Replacing the long-range repulsion in a C₁₂H₁₂ non-Kekulé diradical with one square by a short-range lower bound

The molecule is C₁₂H₁₂, with the SMILES [CH2]C=C1C(=C)C(=C([CH2])C=C)C1=C. Its 12 carbons, numbered in that order, have one π orbital each, and the 12 bonds are 1–2–3–4–5, 6–7–8, 9–10, 11–12, 3–11, 4–6, 6–11 and 7–9. The Hamiltonian is H = −t Σ hᵢⱼ + U Σ nᵢ↑nᵢ↓ + Σ Vᵢⱼ(nᵢ − 1)(nⱼ − 1), where hᵢⱼ = Σσ (c†ᵢσ cⱼσ + h.c.) hops along a bond. Here t = 2.4 eV and U = 11.26 eV. The geometry is idealized as flat, with bonds of 1.4 Å, regular rings, radial bonds from the rings and 120° angles in the chains; 1–2–3–11, 4–6–7–9 and 6–7–9–10 are trans. The last sum has each pair of atoms once. At r Å apart, Vᵢⱼ is Ohno's form U/√(1 + (Ur/14.4)²) rounded to 0.01 eV, which at the shortest distances gives 7.59 eV at 1.40 Å, 6.11 eV at 1.98 Å and 5.25 eV at 2.425 Å.

E₀ is the lowest energy of this finite Pariser–Parr–Pople model with 12 π electrons. How much of the repulsion can a short-range model keep, while staying below it as an operator?

Bounds are rounded outwards (lower ones down, upper ones up), and the uniform repulsion W is rounded down. Errors come from the printed numbers.

Up to one-body terms the repulsion is ½Σᵢⱼ Vᵢⱼnᵢnⱼ, with Vᵢᵢ = U. Some of its rows are:
atom 1: 11.26, 7.59, 5.25, 4.30, 4.06, 3.24, 2.50, 2.28, 2.13, 1.79, 3.60, 2.93
atom 2: 7.59, 11.26, 7.59, 4.99, 3.98, 3.98, 2.91, 2.50, 2.50, 2.03, 4.99, 3.98
atom 3: 5.25, 7.59, 11.26, 7.59, 4.99, 6.11, 3.98, 3.24, 3.24, 2.50, 7.59, 4.99
atom 4: 4.30, 4.99, 7.59, 11.26, 7.59, 7.59, 4.99, 4.30, 3.60, 2.79, 6.11, 3.98
atom 5: 4.06, 3.98, 4.99, 7.59, 11.26, 4.99, 3.98, 4.06, 2.93, 2.44, 3.98, 2.91
atom 6: 3.24, 3.98, 6.11, 7.59, 4.99, 11.26, 7.59, 5.25, 5.25, 3.67, 7.59, 4.99

Put xᵢ = nᵢ − 1, so that Σxᵢ = 0; all eigenvalues below are on such neutral vectors. If V − W is positive semidefinite on them, dropping ½x·(V − W)x can only lower the energy. This is Onsager's argument, and it leaves the repulsion W and a one-body potential. The simpler model's ground state, tried in the full H, also gives an upper bound. A uniform on-site W can be as large as V's least eigenvalue, 1.581 eV, whose charge pattern is (0.05, −0.19, 0.43, −0.43, 0.12, 0.48, −0.33, 0.09, 0.13, −0.05, −0.43, 0.13). With W = 1.58 eV, the dropped term's mean in H's numerical ground state is spread over V's eigenvectors as follows.

eigenvalue v | ⟨x²⟩ along it | ½(v − 1.58)⟨x²⟩
1.581 | 0.6200 | 0.0003
2.095 | 0.6153 | 0.158
2.791 | 0.5657 | 0.343
2.816 | 0.5603 | 0.346
3.777 | 0.5198 | 0.571
4.934 | 0.3848 | 0.645
6.286 | 0.2837 | 0.668
7.328 | 0.1419 | 0.408
11.179 | 0.1184 | 0.568
11.706 | 0.1148 | 0.581
19.468 | 0.0406 | 0.363

A small semidefinite program then chooses, for each of three ranges, a W that is positive semidefinite on neutral vectors and makes that mean nearly least, and V − W ⪰ 0 is checked exactly after rounding. The longest-ranged W is not shown. The table has each entry where some W isn't 0.

atom or pair | V | W on-site | W up to one bond
1 | 11.26 | 4.69 | 6.43
2 | 11.26 | 1.43 | 5.19
3 | 11.26 | 1.89 | 3.67
4 | 11.26 | 1.03 | 4.55
5 | 11.26 | 4.52 | 6.16
6 | 11.26 | 2.28 | 2.57
7 | 11.26 | 0.63 | 4.27
8 | 11.26 | 4.17 | 5.27
9 | 11.26 | 2.16 | 4.73
10 | 11.26 | 3.62 | 5.94
11 | 11.26 | 0 | 4.14
12 | 11.26 | 5.81 | 6.73
1–2 | 7.59 | 0 | 2.60
2–3 | 7.59 | 0 | 1.23
3–4 | 7.59 | 0 | 1.09
3–11 | 7.59 | 0 | 0.89
4–5 | 7.59 | 0 | 2.43
4–6 | 7.59 | 0 | 0.82
6–7 | 7.59 | 0 | 0.98
6–11 | 7.59 | 0 | 0.53
7–8 | 7.59 | 0 | 1.54
7–9 | 7.59 | 0 | 1.31
9–10 | 7.59 | 0 | 1.93
11–12 | 7.59 | 0 | 2.40

Each interacting model's energy is certified by Barta's inequality in Lieb's cone of spin-reflection-positive states, in about 16 s. The best determinant found, with Sᶻ = 1, gives −22.688 eV, which is 1.434 eV above the last row's upper bound. Errors are measured from that bound, as shares of this correlation energy.

W | largest eigenvalue of V − W | dropped term's mean in H's state | Σ⟨nᵢ↑nᵢ↓⟩ in the simpler model | E₀ ≥ | E₀ ≤ | lower bound's error
none (Hartree) | 19.47 | 7.784 | degenerate | −33.947 | – | 685%
uniform on-site | 17.89 | 4.651 | 2.51 | −29.727 | −22.864 | 391%
on-site | 17.02 | 2.953 | 2.24 | −27.624 | −23.394 | 244%
up to one bond | 11.71 | 1.340 | 2.12 | −25.592 | −23.965 | 103%
up to two bonds | 10.43 | 0.743 | 2.06 | −24.918 | −24.061 | 56%
all of V | 0.00 | 0.000 | 1.98 | −24.123 | −24.122 | –

Cutting V off in the fluctuations x, while keeping the one-body potential, isn't safe. Taking U alone or U and the bonds' Vᵢⱼ as W leaves least eigenvalues of −9.68 and −10.84 eV in V − W, and gives energies of about −14.058 and −30.076 eV, the first of which is above E₀.